The order of the levels of a potential that changes its power

In the continuum in three dimensions, H = −∇² + V(r) (ħ = 1, mass ½), with V(r) = 30(1 + r²)^(1/4). A level's label starts with its number of radial nodes plus one. In what order do the lowest levels come, and how short a proof does each step have?

Bounds are rounded outwards (lower ones down, upper ones up), and each staircase's heights away from the curve that it bounds, sometimes with an extra margin. Gaps between levels come from the printed numbers.

At a fixed energy ε, the reduced radial function obeys w″ = Qw, with Q = ℓ(ℓ + 1)/r² + (V − ε). By Sturm's theorem its zeros count the sector's levels below ε, and raising Q can only remove zeros. So a staircase above Q can prove that one level is below ε, and a staircase below Q that the next is above. The table lists consecutive levels from a validated integration, with the running number of states, not counting spin. It then gives the uncertified kinetic energy, the gap to the next level, between the middles of their intervals and relative to the lower one's kinetic energy, a separating ε, and the fewest steps found for the two staircases, with at most 60 each and round radii.

level | E between | states | ⟨T⟩ | gap | ε | steps
1s | 37.149 and 37.150 | 1 | 3.16 | 132% | 39 | 5 + 2
1p | 41.335 and 41.336 | 4 | 4.80 | 69% | 43 | 9 + 6
2s | 44.666 and 44.667 | 5 | 5.84 | 8.2% | – | none found
1d | 45.143 and 45.144 | 10 | 6.16 | 46% | 46 | 13 + 6
2p | 47.996 and 47.997 | 13 | 6.94 | 9.2% | 48.4 | 46 + 30
1f | 48.634 and 48.635 | 20 | 7.32 | 29% | 49.7 | 10 + 11
3s | 50.781 and 50.782 | 21 | 7.72 | 4.5% | – | none found
2d | 51.130 and 51.131 | 26 | 7.92 | 9.2% | 51.5 | 42 + 16
1g | 51.860 and 51.861 | 35 | 8.31 | – | – | –

Three of these pairs of staircases are written out below. On a step of height ±k², let a be k times its length. Then y = w′/w becomes k(y + k tanh a)/(k + y tanh a) for +k², and k(y − k tan a)/(k + y tan a) for −k². w starts at zero, and the last step adds a zero if it's entered with y < −k. A wall is an infinitely high step, which starts w at zero or ends the count. Each row gives the radius where a step ends, its height (proved in interval arithmetic), a, the new y and the zeros so far. The proof itself uses unrounded a and y.

For 1p < 43, Q = 2/r² − 43 + 30(1 + r²)^(1/4), and a staircase above Q must give at least one zero:
r | height | a | y | zeros
0.22 | wall | – | ∞ | 0
0.41 | 28.68 | 1.018 | 6.965 | 0
0.6 | 0.09 | 0.05700 | 3.007 | 0
1.05 | −5.04 | 1.010 | −0.1817 | 0
1.25 | −3.76 | 0.3878 | −1.013 | 0
1.45 | −2.23 | 0.2987 | −1.861 | 0
1.75 | 0.25 | 0.1500 | −4.006 | 0
2.65 | 7.78 | 2.510 | 3.003 | 1
∞ | wall | – | – | 1

For 2s > 43, Q = 30(1 + r²)^(1/4) − 43, and a staircase below Q must give at most one zero:
r | height | a | y | zeros
1.05 | −13.1 | 3.800 | 4.675 | 1
1.35 | −6.9 | 0.7880 | 0.7295 | 1
1.6 | −4.2 | 0.5123 | −0.3526 | 1
1.95 | −1.8 | 0.4696 | −1.192 | 1
3 | 1.4 | 1.242 | −1.299 | 1
∞ | 10.3 | – | k ≈ 3.209 | 1

For 1d < 46, Q = 6/r² − 46 + 30(1 + r²)^(1/4), and a staircase above Q must give at least one zero:
r | height | a | y | zeros
0.32 | wall | – | ∞ | 0
0.51 | 43.34 | 1.251 | 7.759 | 0
0.65 | 8.86 | 0.4167 | 4.406 | 0
0.78 | 0.97 | 0.1280 | 2.887 | 0
0.93 | −2.35 | 0.2299 | 1.754 | 0
1.3 | −4 | 0.7400 | −0.03982 | 0
1.45 | −3.33 | 0.2737 | −0.5556 | 0
1.6 | −2.44 | 0.2343 | −1.015 | 0
1.8 | −1.09 | 0.2088 | −1.556 | 0
2 | 0.37 | 0.1217 | −2.148 | 0
2.35 | 3.03 | 0.6092 | −3.649 | 0
3.3 | 10.26 | 3.043 | 3.435 | 1
∞ | wall | – | – | 1

For 2p > 46, Q = 2/r² − 46 + 30(1 + r²)^(1/4), and a staircase below Q must give at most one zero:
r | height | a | y | zeros
0.35 | 1.2 | 0.3834 | 2.996 | 0
1.45 | −8.93 | 3.287 | 2.230 | 1
1.75 | −5.24 | 0.6867 | 0.1964 | 1
2.05 | −2.76 | 0.4984 | −0.6649 | 1
2.45 | −0.22 | 0.1876 | −1.032 | 1
∞ | 3.13 | – | k ≈ 1.769 | 1

For 1f < 49.7, Q = 12/r² − 49.7 + 30(1 + r²)^(1/4), and a staircase above Q must give at least one zero:
r | height | a | y | zeros
0.53 | wall | – | ∞ | 0
0.78 | 24.94 | 1.248 | 5.890 | 0
0.97 | 3.81 | 0.3709 | 3.179 | 0
1.15 | −1.53 | 0.2226 | 1.833 | 0
1.65 | −3.59 | 0.9474 | −0.3420 | 0
1.9 | −2.41 | 0.3881 | −1.073 | 0
2.15 | −0.9 | 0.2372 | −1.793 | 0
2.5 | 1.45 | 0.4215 | −3.227 | 0
3.5 | 8.52 | 2.919 | 3.279 | 1
∞ | wall | – | – | 1

For 3s > 49.7, Q = 30(1 + r²)^(1/4) − 49.7, and a staircase below Q must give at most two zeros:
r | height | a | y | zeros
0.86 | −19.8 | 3.827 | 5.445 | 1
1.1 | −15.3 | 0.9388 | 0.03546 | 1
1.65 | −13.2 | 1.998 | 8.186 | 2
1.85 | −8.1 | 0.5692 | 2.241 | 2
2.05 | −6.2 | 0.4980 | 0.5957 | 2
2.2 | −4.4 | 0.3146 | −0.07966 | 2
2.35 | −3.1 | 0.2641 | −0.5627 | 2
2.55 | −1.8 | 0.2683 | −1.053 | 2
2.8 | −0.1 | 0.07906 | −1.464 | 2
3.3 | 2 | 0.7071 | −1.632 | 2
∞ | 6 | – | k ≈ 2.449 | 2